Ranking 4 shapes of H₆⁵⁺

Shape I: Sites 1–6 are fixed at (0,1,1), (1,0,0), (1,0,2), (2,1,1), (3,2,0) and (3,2,2), in units of 2.2/√3.
Shape II: Sites 1–6 are fixed at (0,2,1), (1,1,0), (2,0,1), (2,2,1), (3,3,0) and (3,3,2), in units of 2.2/√3.
Shape III: Sites 1–6 are fixed at (0,0,0), (0,2,0), (1,1,1), (1,3,1), (2,2,0) and (3,3,1), in units of 2.2/√3.
Shape IV: Sites 1–6 are fixed at (0,0,0), (1,1,1), (1,1,3), (2,2,0), (2,2,2) and (3,3,3), in units of 2.2/√3.
Each site holds a proton. An electron in ℝ³ has H = −½Δ − Σ Zᵢ/rᵢ in atomic units, Zᵢ being the 6 charges and rᵢ its distances to them. How do I, II, III and IV rank by the ground energy E, and by E + U with the nuclear repulsion U?

Bounds are rounded outwards (lower ones down, upper ones up). Differences and the percentage come from the printed bounds.

First, each one's point group, its repulsion, and the upper bound from an atomic orbital exp(−Zᵢrᵢ) on the best site:
I (Cs): U = 6/2.2 + 3/√(19.36/3) + 2/√(38.72/3) + 2/√(53.24/3) + 2/4.4 is in [5.3942, 5.3943]. Site 4 feels the potential 4/2.2 + 1/2.54 ≈ 2.21, and gives E ≤ −2.63.
II (Cs): U = 5/2.2 + 3/√(19.36/3) + 2/√(38.72/3) + 4/√(53.24/3) + 1/4.4 is in [5.1871, 5.1872]. Site 4 feels the potential 3/2.2 + 2/2.54 ≈ 2.15, and gives E ≤ −2.58.
III (C₂): U = 6/2.2 + 4/√(19.36/3) + 2/√(38.72/3) + 2/√(53.24/3) + 1/√(91.96/3) is in [5.5139, 5.5140]. Site 3 feels the potential 3/2.2 + 1/2.54 + 1/3.59 ≈ 2.04, and gives E ≤ −2.47.
IV (C₂h): U = 5/2.2 + 2/√(19.36/3) + 2/√(38.72/3) + 3/√(53.24/3) + 2/4.4 + 1/6.6 is in [4.9349, 4.9350]. Site 2 feels the potential 3/2.2 + 1/2.54 + 1/4.4 ≈ 1.98, and gives E ≤ −2.42.

By Lieb's monotonicity theorem, E can't fall if none of the 15 distances shrinks.
E(III) ≤ E(IV): sending III's sites 1–6 to IV's 1, 4, 2, 3, 5, 6 stretches R₁₂ from 2.54 to 3.59, R₁₅ from 3.59 to 4.4, R₁₆ from 5.54 to 6.6, R₂₄ from 2.2 to 4.21, R₃₆ from 3.59 to 4.4 and R₄₆ from 2.54 to 3.59.

Write E = −k²/2. Relative to −½Δ + k²/2, each k/rᵢ has the eigenvalue 1/n on the nth shell of Sturmians (hydrogen orbitals with exponent k) about its site. Raising these to 1/(N+1) past shell N can only strengthen the attraction, and dropping them only weaken it, so finite matrices enclose E (Birman–Schwinger). The table has these enclosures, and how many of the 6 pairs they order.
N | I | II | III | IV | by E | by E+U | time
2 | [−3.68, −1.67] | [−3.67, −1.59] | [−3.69, −1.73] | [−3.66, −1.53] | 0 | 0 | 0.2 s
4 | [−2.84, −2.53] | [−2.77, −2.44] | [−2.89, −2.58] | [−2.72, −2.30] | 0 | 0 | 0.2 s
6 | [−2.785, −2.739] | [−2.710, −2.663] | [−2.831, −2.780] | [−2.635, −2.556] | 5 | 6 | 0.4 s
8 | [−2.776, −2.757] | [−2.700, −2.681] | [−2.822, −2.803] | [−2.622, −2.594] | 6 | 6 | 1.6 s
10 | [−2.7719, −2.7623] | [−2.697, −2.686] | [−2.8183, −2.8091] | [−2.617, −2.603] | 6 | 6 | 6.1 s

With the best bounds above, the differences in E are I − III in [0.037, 0.056], II − I in [0.065, 0.086] and IV − II in [0.069, 0.094]. So III < I < II < IV. The widest enclosure is 7.3% of the least difference between III and IV, 0.1921. The single orbitals wrongly put I below III and II below III. The differences in E + U are II − IV in [0.158, 0.184], I − II in [0.121, 0.142] and III − I in [0.063, 0.083]. So IV < II < I < III.